LiHe₃⁸⁺ as a butterfly: a lower bound from the local energy of a combination of Slater functions

An electron moves around these fixed nuclei, with positions (x, y, z) in bohr:
  1: charge 3 at (0, 0.38, −0.17)
  2: charge 2 at (0, −0.82, −0.17)
  3: charge 2 at (0.9, −0.22, 0.37)
  4: charge 2 at (−0.9, −0.22, 0.37)
E is the ground-state energy. In atomic units, without the constant repulsion between the nuclei, H = −∇²/2 + V, where V is the sum over the nuclei of −(charge)/(distance from the nucleus). Write Δ for ∇².
A variational calculation with many Gaussians gives E ≈ −9.79 (computed). The task is to prove a lower bound without a basis set.

Terms that are alike share a coefficient, and are written as sums:
  Σ is over all the nuclei
  Σ_A is over nucleus 1
  Σ_B is over nucleus 2
  Σ_C is over nuclei 3 and 4
  Σ_K is over the pair (1, 2), 1.2 apart
  Σ_L is over the pairs (1, 3) and (1, 4), 1.2 apart
  Σ_M is over the pairs (2, 3) and (2, 4), 1.2 apart
  Σ_T is over the triples (1, 2, 3) and (1, 2, 4)
Inside a sum, a, b and d are the electron's distances from the first, second and third nucleus. So |∇a| = 1 and Δa = 2/a, and c = ∇a·∇b is the cosine of the angle between the directions to the two nuclei. Also r² = x² + y² + z².

For a positive function P, which may have cusps but no kink across a surface, the local energy of φ = P is
  W = Hφ/φ = V − ΔP/(2P).
For any state ψ, integration by parts gives ⟨ψ|H − W|ψ⟩ = ∫|∇ψ − ψ∇φ/φ|²/2 ≥ 0, so E ≥ inf W (Barta's inequality). If P is a linear combination of fixed functions, W ≥ a given bound is one linear constraint on the coefficients for each point, so the best bound comes from linear programs, and needs no integrals. Only a few constraints are active. Adding a multiple of f to P changes W at the rate ((V − W)f − Δf/2)/P. The sum of these rates, weighted by the active constraints' Lagrange multipliers, is the rate at which the best bound starts to change, so it gives the coefficient's sign. The exception is an f that outgrows P far away, as a negative coefficient would then make P negative. Limits are for ε → 0⁺. Where W diverges, the constraint is that its leading coefficient is not negative, and the rates are those of that coefficient. The rates use the printed coefficients. Multipliers and optimized values are only computed. The multipliers add up to 1, apart from those where W diverges, and negligible ones are left out. “Proved” means that P > 0 and W ≥ the bound were verified for all configurations by interval arithmetic on boxes, with 1/r as a coordinate far away, and with each pole bounded through its coefficient. Proved bounds are rounded down, and the gaps and their percentages come from the bounds and E as printed.

Far away, W tends to −k²/2 if P falls off as exp(−kr), so the bound can only approach E if k ≤ √(−2E) ≈ 4.42. Start with equal orbitals on all the nuclei, P = Σ(exp(−4a)). At a nucleus, W has a pole with coefficient 4/P minus the charge. For one nucleus of each kind:
  nucleus 1: P ≈ 1.024, coefficient 0.906
  nucleus 2: P ≈ 1.024, coefficient 1.906
  nucleus 3: P ≈ 1.017, coefficient 1.933
No pole is negative, and E ≥ −14.3 is proved, which leaves a gap of 4.5 to the computed E. W is lowest at (0, −0.17, 0.1), 0.61 from nucleus 1, which is constraint (1).

Each new term comes from a scan of simple ones, with exponents and constants sized from the variational calculation. Every candidate in turn is added, with all the coefficients roughly optimized, and is set aside if that fails or makes them very large. One of the rest is picked by how close its bound comes to the computed E, with a penalty for a long formula. The other candidates shown are sampled afterwards, favouring those that gain, but leaving out any that beat it or nearly tie. Pairs of the candidates shown are tried too, though some may be skipped. A pair is kept only if it looks clearly better than those tried that include the term picked and have no tiny coefficient. The search also tries dropping a term that it added earlier. These tries are reported only when they are adopted.

Round 1. About 130 candidates are tried for a term βf, including these:
  f = Σ_M(exp(−5a − 5b)), Δf = Σ_M((−10/a − 10/b + 50 + 50c) exp(−5a − 5b)).
  f = Σ_B(a exp(−4a)), Δf = Σ_B((2/a − 16 + 16a) exp(−4a)). It outgrows P far away, so β ≥ 0.
  f = Σ_C(exp(−6a)), Δf = Σ_C((36 − 12/a) exp(−6a)).
  f = Σ_T(exp(−1.4a − 1.4b − 1.4d)).
  f = y exp(−6√(0.5 + r²)), Δf = (36r²y/(0.5 + r²) + 6r²y/((0.5 + r²)√(0.5 + r²)) − 30y/√(0.5 + r²)) exp(−6√(0.5 + r²)).
  f = Σ_K(exp(−0.8a − 3.2b)), Δf = Σ_K((−1.6/a − 6.4/b + 0.64(17 + 8c)) exp(−0.8a − 3.2b)).
  f = y² exp(−6√(0.2 + r²)), Δf = (2 + 36r²y²/(0.2 + r²) + 6r²y²/((0.2 + r²)√(0.2 + r²)) − 42y²/√(0.2 + r²)) exp(−6√(0.2 + r²)).
With all the coefficients optimized again:
  f | rate at (1) | best β | bound
  Σ_M(exp(−5a − 5b)) | −0.024 | −5.9 | −14.1
  Σ_B(a exp(−4a)) | 0.79 | 2.0 | −13.6
  Σ_C(exp(−6a)) | −0.34 | −0.49 | −14.1
  Σ_T(exp(−1.4a − 1.4b − 1.4d)) | 3.0 | 4.6 | −11.4
  y exp(−6√(0.5 + r²)) | −0.23 | −3.5 | −13.8
  Σ_K(exp(−0.8a − 3.2b)) | 1.5 | 10 | −13.1
  y² exp(−6√(0.2 + r²)) | 0.054 | no gain (meaning under about 1% of what is left to gain)
Keep Σ_T(exp(−1.4a − 1.4b − 1.4d)), so that P = Σ(exp(−4a)) + β Σ_T(exp(−1.4a − 1.4b − 1.4d)).
With β = 5, E ≥ −11.43 is proved, which leaves a gap of 1.6.
At the optimum, the active constraint is:
  (1) (0, 0.48, 0.27), 0.45 from nucleus 1: multiplier 1

Round 2. About 130 candidates are tried for a term γf, including these:
  f = Σ_L(exp(−4a)/(1 + b)), Δf = Σ_L((−8/(a(1 + b)) + 16/(1 + b) − 2/(b(1 + b)²) + 8c/(1 + b)² + 2/(1 + b)³) exp(−4a)).
  f = y exp(−6√(0.5 + r²)).
  f = Σ_M((a + b)² exp(−2a − 2b)), Δf = Σ_M((4(a + b)/a − 4(a + b)²/a + 4(a + b)/b − 4(a + b)²/b + 4(1 + c) − 16(1 + c)(a + b) + 8(1 + c)(a + b)²) exp(−2a − 2b)). It outgrows P far away, so γ ≥ 0.
  f = Σ_B(exp(−4a)), Δf = Σ_B((16 − 8/a) exp(−4a)).
  f = Σ_L(exp(−3.2a − 0.8b)), Δf = Σ_L((−6.4/a − 1.6/b + 0.64(17 + 8c)) exp(−3.2a − 0.8b)).
With all the coefficients optimized again:
  f | rate at (1) | best γ | bound
  Σ_L(exp(−4a)/(1 + b)) | 0.35 | 1.6 | −11.31
  y exp(−6√(0.5 + r²)) | 0.054 | 19 | −10.92
  Σ_M((a + b)² exp(−2a − 2b)) | −0.0018 | no gain
  Σ_B(exp(−4a)) | −0.063 | −0.87 | −11.37
  Σ_L(exp(−3.2a − 0.8b)) | 1.1 | 13 | −10.73
Keep Σ_L(exp(−3.2a − 0.8b)), so that P = Σ(exp(−4a)) + β Σ_T(exp(−1.4a − 1.4b − 1.4d)) + γ Σ_L(exp(−3.2a − 0.8b)).
With γ = 10 and β = 13, E ≥ −10.76 is proved, which leaves a gap of 0.97.

Round 3. So far k = 4. Try other values in P = Σ(exp(−ka)) + β Σ_T(exp(−ka/3 − kb/3 − kd/3)) + γ Σ_L(exp(−0.8ka − 0.2kb)), with k/3 rounded up to two digits, optimizing the coefficients for each:
  k = 3.1: −13.19
  k = 3.5: −11.01
  k = 3.8: −10.49
  k = 4: −10.73
  k = 4.1: −10.85
  k = 4.4: −11.61
Keep k = 3.8, so that P = Σ(exp(−3.8a)) + β Σ_T(exp(−1.3a − 1.3b − 1.3d)) + γ Σ_L(exp(−3.04a − 0.76b)).
With γ = 2 and β = 3.8, E ≥ −10.51 is proved, which leaves a gap of 0.72.
At the optimum, the active constraints are:
  (1) (0, −0.29, 0.68), 0.95 from nuclei 3 and 4: multiplier 0.52
  (2) (0, 0.44, −0.37), 0.21 from nucleus 1: multiplier 0.48

Round 4. About 120 candidates are tried for a term δf, including these:
  f = Σ_L((a + b) exp(−1.9a − 1.9b)), Δf = Σ_L((2/a − 3.8(a + b)/a + 2/b − 3.8(a + b)/b − 7.6(1 + c) + 7.22(1 + c)(a + b)) exp(−1.9a − 1.9b)). It outgrows P far away, so δ ≥ 0.
  f = Σ_A(exp(−3.8a)/(1 + a)), Δf = Σ_A((−7.6/(a(1 + a)) + 14.44/(1 + a) − 2/(a(1 + a)²) + 7.6/(1 + a)² + 2/(1 + a)³) exp(−3.8a)).
  f = Σ_A(exp(−3.8a)), Δf = Σ_A((14.44 − 7.6/a) exp(−3.8a)).
  f = Σ_L(b exp(−3.8a)), Δf = Σ_L((2/b − 7.6b/a + 14.44b − 7.6c) exp(−3.8a)). It outgrows P far away, so δ ≥ 0.
  f = Σ_L(b² exp(−3.8a)), Δf = Σ_L((6 − 7.6b²/a + 14.44b² − 15.2bc) exp(−3.8a)). It outgrows P far away, so δ ≥ 0.
  f = Σ_M(exp(−1.9a − 1.9b)/(a + b)), Δf = Σ_M((−3.8/(a(a + b)) − 3.8/(b(a + b)) + 7.22(1 + c)/(a + b) − 2/(a(a + b)²) − 2/(b(a + b)²) + 7.6(1 + c)/(a + b)² + 4(1 + c)/(a + b)³) exp(−1.9a − 1.9b)).
With all the coefficients optimized again:
  f | rates at (1), (2) | weighted sum | best δ | bound
  Σ_L((a + b) exp(−1.9a − 1.9b)) | 0.56, −0.39 | 0.10 | 0.19 | −10.48
  Σ_A(exp(−3.8a)/(1 + a)) | −0.096, 0.70 | 0.29 | 0.49 | −10.45
  Σ_A(exp(−3.8a)) | −0.11, 0.81 | 0.33 | 2.9 | −10.32
  Σ_L(b exp(−3.8a)) | −0.21, 3.3 | 1.5 | 1.0 | −10.23
  Σ_L(b² exp(−3.8a)) | −0.30, 5.3 | 2.4 | 0.39 | −10.27
  Σ_M(exp(−1.9a − 1.9b)/(a + b)) | −0.084, −0.050 | −0.068 | −0.32 | −10.47
Keep Σ_L(b exp(−3.8a)), so that P = Σ(exp(−3.8a)) + β Σ_T(exp(−1.3a − 1.3b − 1.3d)) + γ Σ_L(exp(−3.04a − 0.76b)) + δ Σ_L(b exp(−3.8a)).
With δ = 1, γ = 8 and β = 14, E ≥ −10.24 is proved, which leaves a gap of 0.45.
At the optimum, the active constraints are:
  (1) (0, 0.11, −0.44), 0.38 from nucleus 1: multiplier 0.87
  (2) (0, −0.76, −0.51), 0.35 from nucleus 2: multiplier 0.13

Round 5. About 120 candidates are tried for a term ηf, including these:
  f = Σ_M((a − b)² exp(−1.9a − 1.9b)), Δf = Σ_M((4(a − b)/a − 3.8(a − b)²/a − 4(a − b)/b − 3.8(a − b)²/b + 4(1 − c) + 7.22(1 + c)(a − b)²) exp(−1.9a − 1.9b)).
  f = Σ_K(b exp(−3.8a)), Δf = Σ_K((2/b − 7.6b/a + 14.44b − 7.6c) exp(−3.8a)).
  f = z² exp(−6√(0.5 + r²)), Δf = (2 + 36r²z²/(0.5 + r²) + 6r²z²/((0.5 + r²)√(0.5 + r²)) − 42z²/√(0.5 + r²)) exp(−6√(0.5 + r²)).
  f = Σ_L((b − a) exp(−3.8b)), Δf = Σ_L((−2/a + 2/b − 15.2 + 7.6a/b − 14.44a + 14.44b + 7.6c) exp(−3.8b)).
With all the coefficients optimized again:
  f | rates at (1), (2) | weighted sum | best η | bound
  Σ_M((a − b)² exp(−1.9a − 1.9b)) | −0.011, 0.26 | 0.024 | 2.9 | −10.21
  Σ_K(b exp(−3.8a)) | −0.19, −0.041 | −0.17 | −0.60 | −10.14
  z² exp(−6√(0.5 + r²)) | 0.0036, 0.000093 | 0.0031 | 43 | −10.13
  Σ_L((b − a) exp(−3.8b)) | −0.0072, 0.0078 | −0.0053 | no gain
Keep z² exp(−6√(0.5 + r²)), so that P = Σ(exp(−3.8a)) + β Σ_T(exp(−1.3a − 1.3b − 1.3d)) + γ Σ_L(exp(−3.04a − 0.76b)) + δ Σ_L(b exp(−3.8a)) + ηz² exp(−6√(0.5 + r²)).
With η = 40, δ = 0.8, γ = 6.3 and β = 10.5, E ≥ −10.14 is proved, which leaves a gap of 0.35.
At the optimum, the active constraints are:
  (1) (0, 0.19, −0.36), 0.27 from nucleus 1: multiplier 0.46
  (2) (0, −1.02, 0.32), 0.53 from nucleus 2: multiplier 0.44
  (3) (0, 0.01, −0.01), 0.40 from nucleus 1: multiplier 0.1

Round 6. About 120 candidates are tried for a term ζf, including these:
  f = Σ_B(exp(−3.8a)/(0.5 + a)), Δf = Σ_B((−7.6/(a(0.5 + a)) + 14.44/(0.5 + a) − 2/(a(0.5 + a)²) + 7.6/(0.5 + a)² + 2/(0.5 + a)³) exp(−3.8a)).
  f = Σ_K(b exp(−3.8a)).
  f = Σ_K((a − b) exp(−3.8a)), Δf = Σ_K((2/a − 2/b − 15.2 + 7.6b/a + 14.44a − 14.44b + 7.6c) exp(−3.8a)).
  f = Σ_C(a exp(−6a)), Δf = Σ_C((2/a − 24 + 36a) exp(−6a)).
  f = Σ_K(exp(−0.76a − 3.04b)), Δf = Σ_K((−1.52/a − 6.08/b + 0.5776(17 + 8c)) exp(−0.76a − 3.04b)).
  f = Σ_C(a² exp(−3.8a)), Δf = Σ_C((6 − 22.8a + 14.44a²) exp(−3.8a)). It outgrows P far away, so ζ ≥ 0.
With all the coefficients optimized again:
  f | rates at (1), (2), (3) | weighted sum | best ζ | bound
  Σ_B(exp(−3.8a)/(0.5 + a)) | −0.038, −0.44, −0.076 | −0.22 | −0.11 | −10.120
  Σ_K(b exp(−3.8a)) | −0.21, −0.0086, −0.34 | −0.13 | −0.45 | −10.101
  Σ_K((a − b) exp(−3.8a)) | 0.23, −0.0064, 0.39 | 0.14 | 0.40 | −10.096
  Σ_C(a exp(−6a)) | −0.0057, −0.025, −0.015 | −0.015 | −0.34 | −10.130
  Σ_K(exp(−0.76a − 3.04b)) | −0.035, 0.099, −0.019 | 0.026 | 0.46 | −10.126
  Σ_C(a² exp(−3.8a)) | −0.042, 0.065, −0.032 | 0.0061 | no gain
Keep Σ_K((a − b) exp(−3.8a)), so that P = Σ(exp(−3.8a)) + β Σ_T(exp(−1.3a − 1.3b − 1.3d)) + γ Σ_L(exp(−3.04a − 0.76b)) + δ Σ_L(b exp(−3.8a)) + ηz² exp(−6√(0.5 + r²)) + ζ Σ_K((a − b) exp(−3.8a)).
With ζ = 0.4, η = 20, δ = 0.9, γ = 5.6 and β = 10.6, E ≥ −10.1 is proved, which leaves a gap of 0.31.
At the optimum, the active constraints are:
  (1) (0, −1.012, 0.381), 0.58 from nucleus 2: multiplier 0.66
  (2) (0, 0.43, 0.13), 0.30 from nucleus 1: multiplier 0.19
  (3) (0, 0.27, −0.37), 0.23 from nucleus 1: multiplier 0.15

Round 7. About 120 candidates are tried for a term κf, including these:
  f = Σ_B(exp(−6a)), Δf = Σ_B((36 − 12/a) exp(−6a)).
  f = y exp(−3.8√(0.5 + r²))/(0.5 + r²), Δf = (−19y/((0.5 + r²)√(0.5 + r²)) − 10y/(0.5 + r²)² + 14.44r²y/(0.5 + r²)² + 19r²y/((0.5 + r²)²√(0.5 + r²)) + 8r²y/(0.5 + r²)³) exp(−3.8√(0.5 + r²)).
  f = Σ_K((a + b) exp(−1.9a − 1.9b)), Δf = Σ_K((2/a − 3.8(a + b)/a + 2/b − 3.8(a + b)/b − 7.6(1 + c) + 7.22(1 + c)(a + b)) exp(−1.9a − 1.9b)).
  f = Σ_K(exp(−3.8b)/(0.5 + a)), Δf = Σ_K((−7.6/(b(0.5 + a)) + 14.44/(0.5 + a) − 2/(a(0.5 + a)²) + 7.6c/(0.5 + a)² + 2/(0.5 + a)³) exp(−3.8b)).
  f = Σ_B(a exp(−3.8a)), Δf = Σ_B((2/a − 15.2 + 14.44a) exp(−3.8a)).
  f = Σ_M(exp(−5a − 5b)).
With all the coefficients optimized again:
  f | rates at (1), (2), (3) | weighted sum | best κ | bound
  Σ_B(exp(−6a)) | −0.39, −0.0024, −0.0064 | −0.26 | −0.23 | −10.06
  y exp(−3.8√(0.5 + r²))/(0.5 + r²) | 0.0019, 0.050, 0.012 | 0.013 | 1.6 | −10.08
  Σ_K((a + b) exp(−1.9a − 1.9b)) | 0.14, −0.032, −0.063 | 0.077 | 0.44 | −10.07
  Σ_K(exp(−3.8b)/(0.5 + a)) | −0.060, −0.024, −0.030 | −0.049 | −0.18 | −10.09
  Σ_B(a exp(−3.8a)) | 0.55, −0.020, −0.036 | 0.35 | 0.15 | −10.07
  Σ_M(exp(−5a − 5b)) | −0.0091, −0.00011, −0.00013 | −0.0060 | −10 | −10.05
Keep Σ_M(exp(−5a − 5b)), so that P = Σ(exp(−3.8a)) + β Σ_T(exp(−1.3a − 1.3b − 1.3d)) + γ Σ_L(exp(−3.04a − 0.76b)) + δ Σ_L(b exp(−3.8a)) + ηz² exp(−6√(0.5 + r²)) + ζ Σ_K((a − b) exp(−3.8a)) + κ Σ_M(exp(−5a − 5b)).
With κ = −10, ζ = 0.4, η = 30, δ = 0.8, γ = 5.4 and β = 9, E ≥ −10.06 is proved, which leaves a gap of 0.27.

So far, P = Σ(exp(−3.8a)) + 9 Σ_T(exp(−1.3a − 1.3b − 1.3d)) + 5.4 Σ_L(exp(−3.04a − 0.76b)) + 0.8 Σ_L(b exp(−3.8a)) + 30z² exp(−6√(0.5 + r²)) + 0.4 Σ_K((a − b) exp(−3.8a)) − 10 Σ_M(exp(−5a − 5b))
gives E ≥ −10.06. The gap is 2.8% of the binding energy, −E.

The search went further. Those steps are left out, as each gained little or was not proved, but they did lead to a better bound. The best one proved is E ≥ −10.03, which leaves a gap of 0.24, and comes from
  P = Σ(exp(−3.8a)) + 8 Σ_T(exp(−1.3a − 1.3b − 1.3d)) + 4.9 Σ_L(exp(−3.04a − 0.76b)) + 0.72 Σ_L(b exp(−3.8a)) + 20z² exp(−6√(0.5 + r²)) + 0.4 Σ_K((a − b) exp(−3.8a)) − 9.4 Σ_M(exp(−5a − 5b)) − 0.4 Σ_C(exp(−3.8a)/(1 + a)).